Size consistency of a 2-RDM bound: one B–H σ bond of methylborane with its B–H7 bond stretched to 2.40 Å, far from one N–H σ bond and two unpaired electrons of the triplet [CH]=C([NH])N with its N3–H6 bond stretched to 1.90 Å

A. Methylborane (CH₅B, SMILES CB), with its B–H7 bond stretched from 1.17 to 2.40 Å. We keep 2 electrons in 2 localized RHF/6-31G orbitals, and freeze the other 14. Filled in the mean field: 1 = σ(B–H7). Empty: 2 = σ*(B–H7).

B. The triplet C₂H₄N₂ (SMILES [CH]=C([NH])N, with its heavy atoms numbered from the left), with its N3–H6 bond stretched from 1.01 to 1.90 Å. We keep 4 electrons in 4 atom-centred combinations of ROHF/6-31G orbitals of the triplet, and freeze the other 26. They are 3 = p(N3→H6), 4 = s(H6), 5 = sp(C1), 6 = p(C1).

H = Σ h_pq E_pq + ½ Σ (pq|rs)(E_pq E_rs − δ_qr E_ps), where E_pq = a_p†a_q + b_p†b_q, and a and b annihilate up and down electrons. Our bounds are for this finite model, defined by these rounded integrals, with h_pq = h_qp, (pq|rs) = (qp|rs) = (rs|pq) and all others zero. All energies are in millihartree.
h11 = −753, h22 = −528, h33 = −1226, h44 = −1107, h55 = −1340, h66 = −1304, h12 = 56, h34 = −107, h35 = 32, h45 = 14, h56 = 1
(11|11) = 431, (11|22) = 410, (22|22) = 450, (33|33) = 721, (33|44) = 308, (33|55) = 216, (33|66) = 262, (44|44) = 640, (44|55) = 171, (44|66) = 189, (55|55) = 608, (55|66) = 479, (66|66) = 501
(12|12) = 141, (34|34) = 8, (35|35) = 1, (36|36) = 4, (45|45) = 1, (56|56) = 38
(11|12) = −56, (22|12) = 6, (33|34) = −25, (33|35) = −1, (33|36) = 1, (33|45) = −3, (33|56) = 1, (44|34) = −11, (44|35) = −4, (44|45) = −4, (55|34) = 2, (55|35) = 9, (55|45) = 9, (55|56) = −2, (66|35) = 6, (66|45) = 5, (66|56) = −2
(36|56) = −1

A and B are so far apart that they don't interact, but we treat them as one system, with one electron removed, so N = 5. Does the error of a lower bound add over the two, and how cheaply can we bound the energy E of the lowest doublet to within 0.5, using no density matrix that covers a whole molecule? The variational 2-RDM (two-electron reduced density matrix) lower bound, or bootstrap, is a semidefinite program. Its unknowns are the one- and two-body moments (expectation values), and it minimizes ⟨H⟩ under conditions that the true state meets. The moments that it finds, the minimizer, need not be those of any state. They can be taken real, and averaged over spin rotations, the changes of orbitals' signs that leave H unchanged and a common phase of A's orbitals. For an open shell, averaging over rotations makes the program smaller but the bound weaker. We start with the sum rules ⟨N⟩ = 5, ⟨E_pq N⟩ = 5⟨E_pq⟩ and ⟨S²⟩ = ¾, and with ⟨O†O⟩ ≥ 0 for every O that removes two electrons (the P condition), adds two (Q) or moves one (G). At each step we try further conditions, going on to larger ones, up to a limit, if none gains much. We shortlist them by their results, and from that list keep the cheapest that meets the target, or else the cheapest that gains at least three quarters as much as the best.

For orbital 1, say, n1 = E11, q1 = n1 − 1, S1 is its spin, and s1 and d1 project on single and double occupation. A configuration lists the number of electrons in each orbital. The upper bound comes from a trial state, here the lowest doublet eigenvector, at −4279.47. Its main configurations, with their weights rounded down, are 101111 74.6%, 100211 9.6%, 102011 9.0%, 011111 4.1%, 100121 0.76%, 010211 0.53%. Numbers are computed in floating point unless they are called proved. Proved bounds are rounded outwards. Unproved energies and gains can be off by 1 in their last digit, as we round them so that they add up. Working uses the printed numbers, an expectation value given without working uses the unrounded moments, and a 0 may be a small number rounded.

The best way to share the electrons is A with 1 electron and spin ½, at −766.17, and B with 4 electrons and spin 1, at −3513.30. On each alone, P, Q and G leave gaps of 0.00 and 0.64, which add up to 0.64. H has no terms that link A and B, so equally good minimizers can differ in the moments that do, and a difference or violation there may cost no energy.

Step 1. P, Q and G give −4322.70, which leaves a gap of 43.23. We show a few of the moments, rounded, in units of 10⁻³. We mostly pick ones that differ a lot from the trial state's, or that a test below depends on.
moment | meaning | trial state | minimizer
q1 | excess electrons in σ(B–H7) of A | −52 | 227
q6 | excess electrons in p(C1) of B | 0 | −230
q1n2 | excess electrons in σ(B–H7) of A times electrons in σ*(B–H7) of A | −52 | −174
q5q6 | excess electrons in sp(C1) of B times excess electrons in p(C1) of B | 0 | −96
S1·S5 | spin correlation of σ(B–H7) of A and sp(C1) of B | −467 | −155
S3·S5 | spin correlation of p(N3→H6) of B and sp(C1) of B | −13 | −170
E21² | a pair from σ(B–H7) of A to σ*(B–H7) of A | 0 | −190
Against the trial state, the minimizer changes the terms of H that move no electrons by −35.0. Among the others, it saves most on moving a pair from σ(B–H7) of A to σ*(B–H7) of A (−26.8), then an electron from p(N3→H6) of B to sp(C1) of B (−9.3).

From the trial state to the minimizer, A's mean number of electrons goes 1.0000 → 1.4014, its variance 0.0000 → 0.0091 and its squared spin 0.7500 → 0.6223. A's energy changes by −161.20, and B's by +117.97.

At each step we separately build a bound on each molecule's own energy, and may reserve a numbered test for one of them, even if other kinds of test promise more. To find the other numbered tests, we scan thousands of simple inequalities at the minimizer, and pick a few that it breaks, favouring short ones with a large estimated gain.

(1) X = q1 + n2, the electrons in molecule A less 1, takes integer values, so X² ≥ X.
⟨X⟩ = ⟨q1 + n2⟩ = 227 + 174 = 401
⟨X²⟩ = ⟨1 + n2 − s1 + 2 d2 + 2 q1n2⟩ = 1000 + 174 − 728 + 2(36) + 2(−174) = 170
⟨½X(X − 1)⟩ = ½(170) − ½(401) = −115.5, which is impossible. The trial state gives 0.

(2) An odd number of electrons in p(N3→H6) of B and s(H6) of B leaves a net spin. With Y = 2 q1 + 2 n2 − q3 − q4 − 1 and T = S3 + S4, Y + 2Tz is odd, so its square is at least 1, and averaging over rotations gives 3Y² + 4T² ≥ 3.
⟨Y²⟩ = ⟨7 − 4 q1 + 2 q3 + 2 q4 − 4 s1 + 8 d2 − s3 − s4 + 8 q1n2 − 4 q1q3 − 4 q1q4 − 4 n2q3 − 4 n2q4 + 2 q3q4⟩ = 7000 − 4(227) + 2(−51) + 2(−59) − 4(728) + 8(36) − 777 − 792 + 8(−174) − 4(0) − 4(−21) − 4(−13) − 4(−14) + 2(−178) = 123
⟨T²⟩ = ⟨¾ s3 + ¾ s4 + 2 S3·S4⟩ = ¾(777) + ¾(792) + 2(−531) ≈ 115
⟨3Y² + 4T² − 3⟩ = 3(123) + 4(115) − 3000 = −2171, which is impossible. The trial state gives 14.7.

(3) Let F be the part of H on molecule B.
Diagonalizing it for each number of electrons and spin that can occur there, and rounding down to eighths, shows that F is at least: (0, 0) 0, (1, ½) −1357.625, (2, 0) −2441.125, (2, 1) −2425.625, (3, ½) −3106.375, (3, 3/2) −3059.625, (4, 0) −3453.625, (4, 1) −3513.375, (4, 2) −3404, (5, ½) −3391.625, (5, 3/2) −3336.75, (6, 0) −2985.125, (6, 1) −2990.625, (7, ½) −2219.75, (8, 0) −1088.
With X = n3 + n4 + n5 + n6 − 4, it follows that F ≥ L = −3513.375 − 407 X. This is a subsystem constraint.
As plain numbers, the minimizer has ⟨F⟩ = −3395.33 and ⟨X⟩ = −0.4014, so ⟨F − L⟩ = −3395.33 + 3513.375 + 407(−0.4014) ≈ −45.32, which is impossible. The trial state gives 0.07.

Erdahl's T1 condition is ⟨O†O + OO†⟩ ≥ 0 for any sum O of products of three annihilators. The three-body terms cancel. T2 is like T1, but for products of a creator followed by two annihilators. Braces limit O to some orbitals. Three sets in braces give the orbitals for each of O's three factors. Doublet or quartet limits O to that spin. We can ask that a few orbitals have a positive reduced density matrix, with only the electron numbers and spins that the other orbitals can complete. Its higher moments are new unknowns, shared with any other condition on those orbitals.
A condition's cost is its number of Lagrange multipliers: one for an equation or inequality, and r(r + 1)/2 for each spin block with r rows, which makes 2034 for P, Q and G. Its least eigenvalue is that of its matrix at the current minimizer, in the moments' units, with a row for each distinct product of operators. Its gain is the rise in the bound when we add it and solve again. A density matrix has a row for each allowed state. Higher moments are chosen to make the least eigenvalue as large as possible, even where kept conditions share them.
We usually include T1 or T2 on one whole molecule, drawn at random. To search for good orbitals for another condition, we estimate the gains of many choices, solve with up to three of the most promising, and list the best. Other candidates may just take the orbitals of a numbered test. In all we solve with 11 conditions, and list 8.
condition | cost | least eigenvalue | gain
(1) alone | 1 | – | 41.94
(3) alone | 1 | – | 41.01
(2) alone | 1 | – | 10.87
T1 on {1,2} | 3 | −69 | 29.58
doublet T1 on {1,2} | 3 | −69 | 29.58
T2 on {3,4,5}†{3}{4} | 27 | −33 | 0.78
density matrix of {3,5,6} | 104 | −3.2 | 14.07
doublet T2 on {4,5}†{3,4}{3,4,5} | 136 | −42 | 0.89
We keep (1) alone, and the gap falls to 1.29.

Step 2. The unit is now 10⁻⁴.
moment | meaning | trial state | minimizer
q1q6 | excess electrons in σ(B–H7) of A times excess electrons in p(C1) of B | 0 | −165
S1·S5 | spin correlation of σ(B–H7) of A and sp(C1) of B | −4666 | −1579
S1·S6 | spin correlation of σ(B–H7) of A and p(C1) of B | −4737 | −6856
S3·S5 | spin correlation of p(N3→H6) of B and sp(C1) of B | −130 | −646
E21² | a pair from σ(B–H7) of A to σ*(B–H7) of A | 0 | −206

A's mean number of electrons goes 1.0000 → 1.0365, its variance 0.0000 → 0.0351 and its squared spin 0.7500 → 0.7275. A's energy changes by −12.92, and B's by +11.63.

(4) X = q1 + n2 + q6, the electrons in σ(B–H7) of A, σ*(B–H7) of A and p(C1) of B less 2, takes integer values, so X² ≥ X.
⟨X⟩ = ⟨q1 + n2 + q6⟩ = −205 + 570 + (−169) = 196
⟨X²⟩ = ⟨2 + n2 − s1 + 2 d2 − s6 + 2 q1n2 + 2 q1q6 + 2 n2q6⟩ = 20000 + 570 − 9186 + 2(35) − 9817 + 2(−545) + 2(−165) + 2(−43) = 131
⟨½X(X − 1)⟩ = ½(131) − ½(196) = −32.5, which is impossible. The trial state gives 0.

(5) An odd number of electrons in p(N3→H6) of B, s(H6) of B and sp(C1) of B leaves a net spin. With Y = q3 + q4 + q5 and T = S3 + S4 + S5, Y + 2Tz is odd, so 3Y² + 4T² ≥ 3.
⟨Y²⟩ = ⟨3 − s3 − s4 − s5 + 2 q3q4 + 2 q3q5 + 2 q4q5⟩ = 30000 − 7942 − 7952 − 9766 + 2(−1885) + 2(−118) + 2(−103) = 128
⟨T²⟩ = ⟨¾ s3 + ¾ s4 + ¾ s5 + 2 S3·S4 + 2 S3·S5 + 2 S4·S5⟩ = ¾(7942) + ¾(7952) + ¾(9766) + 2(−5796) + 2(−646) + 2(−108) = 6145
⟨3Y² + 4T² − 3⟩ = 3(128) + 4(6145) − 30000 = −5036, which is impossible. The trial state gives 25.6.

(6) Let F be the part of H on molecule B.
Diagonalizing it for each number of electrons and spin that can occur there shows that F is at least: (0, 0) 0, (1, ½) −1357.625, (2, 0) −2441.125, (2, 1) −2425.625, (3, ½) −3106.375, (3, 3/2) −3059.625, (4, 0) −3453.625, (4, 1) −3513.375, (4, 2) −3404, (5, ½) −3391.625, (5, 3/2) −3336.75, (6, 0) −2985.125, (6, 1) −2990.625, (7, ½) −2219.75, (8, 0) −1088.
With X = n3 + n4 + n5 + n6 − 4 and T = S3 + S4 + S5 + S6, it follows that F ≥ L = −3455.125 − 233 X + 137 X² − 30 T².
As plain numbers, the minimizer has ⟨F⟩ = −3501.67, ⟨X⟩ = −0.0365, ⟨X²⟩ = 0.0365 and ⟨T²⟩ = 1.8014, so ⟨F − L⟩ = −3501.67 + 3455.125 + 233(−0.0365) − 137(0.0365) + 30(1.8014) ≈ −6.01, which is impossible. The trial state gives 1.82. Mixing in 6.01/7.83 ≈ 77% of the trial state would repair it, so alone it can close at most that much of the gap.

We solve with 13 conditions, and list 9.
condition | cost | least eigenvalue | gain
(6) alone | 1 | – | 0.15
(3) alone | 1 | – | 1.22
(4) alone | 1 | – | 0.05
(5) for every choice of orbitals | 20 | – | 0.25
doublet T2 on {5}†{3,4}{3,4,5} | 36 | −221 | 0.32
T2 on {1,2} | 39 | −3.5 | 0.09
density matrix of {3,4,5} | 104 | −26 | 0.98
doublet T1 on {3,4,5}{3,4,5}{4,5,6} | 153 | −247 | 1.02
T2 on {5,6}†{3,4}{3,4,5} | 157 | −249 | 0.74
We keep (3) alone, and the gap falls to 0.07.

In place of our additions, the density matrices of {1,2} and {3,4,5,6} would treat each molecule exactly, cost 861 and leave 0.00. Since H conserves A's number of electrons, we could also fix it with further sum rules, and take the least of the bounds for all possible numbers. For those nearest the trial state's, P, Q and G alone then give −3400.68 for 0, −4280.11 for 1 and −4233.91 for 2.

T2′ extends T2 by letting each of its two squares add its own single annihilators, on any of the same orbitals, to O.
Our two additions cost 2, and meet the target. Leaving out each addition in turn would lose 2.15 and 1.22. For comparison, P, Q and G would leave 10.00 with all of T1 at a cost of 2695, or 38.34 with all of T2′ at a cost of 30201.

For the member of the multiplet with Sz = S, which S₊ annihilates, instead of the average over rotations, P, Q and G alone would cost 5772 and leave an energy gap of 41.99.

For the conditions that we kept, the Lagrange multipliers write H as a constant plus terms with nonnegative expectation values (a sum-of-squares certificate, too long to print). Rounding them and the trial state, checking in exact arithmetic and rounding the result outwards proves −4279.55 ≤ E ≤ −4279.46.
Evaluating the certificate in the trial state shows where the remaining gap is, rounded so as to add up: 0.07 in (3). The other conditions have under 0.01 each.